Bazley against Temple for masses 3, 1 and 200 and charges −1/2, −1 and 2

In the 3D continuum (ħ = 1), three particles with masses 3, 1 and 200 and charges −1/2, −1 and 2 have
H = p₁²/6 + p₂²/2 + p₃²/400 + 1/(2r₁₂) − 1/r₁₃ − 2/r₂₃.
E is the bottom of the spectrum at zero total momentum.

Final and intermediate bounds are rounded outwards (lower ones down, upper ones up), with the masses around a fixed centre rounded up. Gaps come from the printed bounds.

1. Bazley's projection. Since p₃² = (p₁ + p₂)² = p₁²/2 − p₂² + 2((1/2)p₁ + p₂)², the kinetic energy is at least that of masses 2.98 and 1.01 around a fixed centre. Without 1/(2r₁₂) the ground state is exp(−2.98r₁₃ − 2.02r₂₃), at −1.49 − 2.02 = −3.51, and the next level is 1.1175 higher. That alone gives E ≥ −3.51. The bare ground state has ⟨r₁₂⟩ = 3/5.96 + 3/4.04 − (3·2.98² + 7·2.98·2.02 + 3·2.02²)/(2·5³) ≤ 0.9219, so by Cauchy–Schwarz 1/(2r₁₂) is at least (1/2)/0.9219 times its projector. That lifts this one state and leaves the next level where it is.
E ≥ −3.51 + min((1/2)/0.9219, 1.1175) ≥ −2.9677. It also shows that H's second level is at least −2.3925.

2. Unscreened exponents. For ψ = exp(−2.96r₁₃ − 1.99r₂₃),
Hψ/ψ = −41665451/12000000 + 11/(7500r₁₃) − 0.00005/r₂₃ + 1/(2r₁₂) − 0.029452·cos θ, with θ the angle at 3.
1/r₁₃ has mean and standard deviation 2.96, and 1/r₂₃ has 1.99; cos θ has mean 0 and variance 1/3. These are independent. Particle 2's cloud has the potential 1/r − (1.99 + 1/r)e^(−3.98r), and ⟨1/r₁₂²⟩ = ∫k dk/((1 + k²/35.0464)(1 + k²/15.8404))².
⟨1/r₁₂⟩ = 2.96·1.99·(2.96² + 3·2.96·1.99 + 1.99²)/4.95³ ≈ 1.47605
⟨1/r₁₂²⟩ = 2·5.8904²·12.7217/4.8015² − 8·5.8904⁴·ln(2.96/1.99)/4.8015³ ≈ 3.74698, so Var(1/r₁₂) ≈ 1.5683
⟨1/(r₁₂r₁₃)⟩ = 2.96²·1.99·6.94/4.95² ≈ 4.93839, so their covariance is about 0.56928
⟨1/(r₁₂r₂₃)⟩ = 1.99²·2.96·7.91/4.95² ≈ 3.78411, so their covariance is about 0.84677
⟨cos θ/r₁₂⟩ = 5.8904²/4.95³ ≈ 0.28607
H's mean is −41665451/12000000 + (11/7500)·2.96 − 0.00005·1.99 + (1/2)·1.47605, between −2.7299 and −2.7298, so E ≤ −2.7298. Its variance, about ((11/7500)·2.96)² + (0.00005·1.99)² + 0.029452²/3 + (1/4)·1.5683 + (11/7500)·0.56928 − 0.00005·0.84677 − 0.029452·0.28607, is at most 0.3848.
Temple's inequality, mean − variance/(second level − mean), gives E ≥ −2.7299 − 0.3848/(2.7298 − 2.3925) ≥ −3.8708.

3. Screened exponents. For ψ = exp(−2.7r₁₃ − 1.7r₂₃),
Hψ/ψ = −2.68545 − 0.0865/r₁₃ − 0.2915/r₂₃ + 1/(2r₁₂) − 0.02295·cos θ.
1/r₁₃ has mean and standard deviation 2.7, and 1/r₂₃ has 1.7.
⟨1/r₁₂⟩ = 2.7·1.7·(2.7² + 3·2.7·1.7 + 1.7²)/4.4³ ≈ 1.290506
⟨1/r₁₂²⟩ = 2·4.59²·10.18/4.4² − 8·4.59⁴·ln(2.7/1.7)/4.4³ ≈ 2.871738, so Var(1/r₁₂) ≈ 1.2063
⟨1/(r₁₂r₁₃)⟩ = 2.7²·1.7·6.1/4.4² ≈ 3.904819, so their covariance is about 0.42045
⟨1/(r₁₂r₂₃)⟩ = 1.7²·2.7·7.1/4.4² ≈ 2.861637, so their covariance is about 0.66778
⟨cos θ/r₁₂⟩ = 4.59²/4.4³ ≈ 0.24732
H's mean is −2.68545 − 0.0865·2.7 − 0.2915·1.7 + (1/2)·1.290506, between −2.7693 and −2.7692, so E ≤ −2.7692. Its variance, about (0.0865·2.7)² + (0.2915·1.7)² + 0.02295²/3 + (1/4)·1.2063 − 0.0865·0.42045 − 0.2915·0.66778 − 0.02295·0.24732, is at most 0.3652.
Temple's inequality gives E ≥ −2.7693 − 0.3652/(2.7692 − 2.3925) ≥ −3.7388.

4. Retuned exponents, aimed at Temple's bound. For ψ = exp(−2.82r₁₃ − 1.84r₂₃),
Hψ/ψ = −3.046545 − 0.0459/r₁₃ − 0.1508/r₂₃ + 1/(2r₁₂) − 0.025944·cos θ.
1/r₁₃ has mean and standard deviation 2.82, and 1/r₂₃ has 1.84.
⟨1/r₁₂⟩ = 2.82·1.84·(2.82² + 3·2.82·1.84 + 1.84²)/4.66³ ≈ 1.379534
⟨1/r₁₂²⟩ = 2·5.1888²·11.338/4.5668² − 8·5.1888⁴·ln(2.82/1.84)/4.5668³ ≈ 3.276781, so Var(1/r₁₂) ≈ 1.3737
⟨1/(r₁₂r₁₃)⟩ = 2.82²·1.84·6.5/4.66² ≈ 4.379833, so their covariance is about 0.48955
⟨1/(r₁₂r₂₃)⟩ = 1.84²·2.82·7.48/4.66² ≈ 3.288626, so their covariance is about 0.75028
⟨cos θ/r₁₂⟩ = 5.1888²/4.66³ ≈ 0.26606
H's mean is −3.046545 − 0.0459·2.82 − 0.1508·1.84 + (1/2)·1.379534, between −2.7637 and −2.7636, so E ≤ −2.7636. Its variance, about (0.0459·2.82)² + (0.1508·1.84)² + 0.025944²/3 + (1/4)·1.3737 − 0.0459·0.48955 − 0.1508·0.75028 − 0.025944·0.26606, is at most 0.2949.
Temple's inequality gives E ≥ −2.7637 − 0.2949/(2.7636 − 2.3925) ≥ −3.5584.

Result: −2.9677 ≤ E ≤ −2.7692. Relative to the trial state's total binding, 2.7692, the gaps are 26.8% (no repulsion), 7.2% (Bazley), 39.8% (Temple, unscreened exponents), 35.0% (Temple, screened exponents) and 28.5% (Temple, retuned exponents). A large basis gives −2.7899 (uncertified), 0.1778 above the lower bound and 0.0207 below the upper. By Eckart's inequality, the ground state's weight in exp(−2.7r₁₃ − 1.7r₂₃) is at least (2.7692 − 2.3925)/(2.9677 − 2.3925) ≥ 0.65.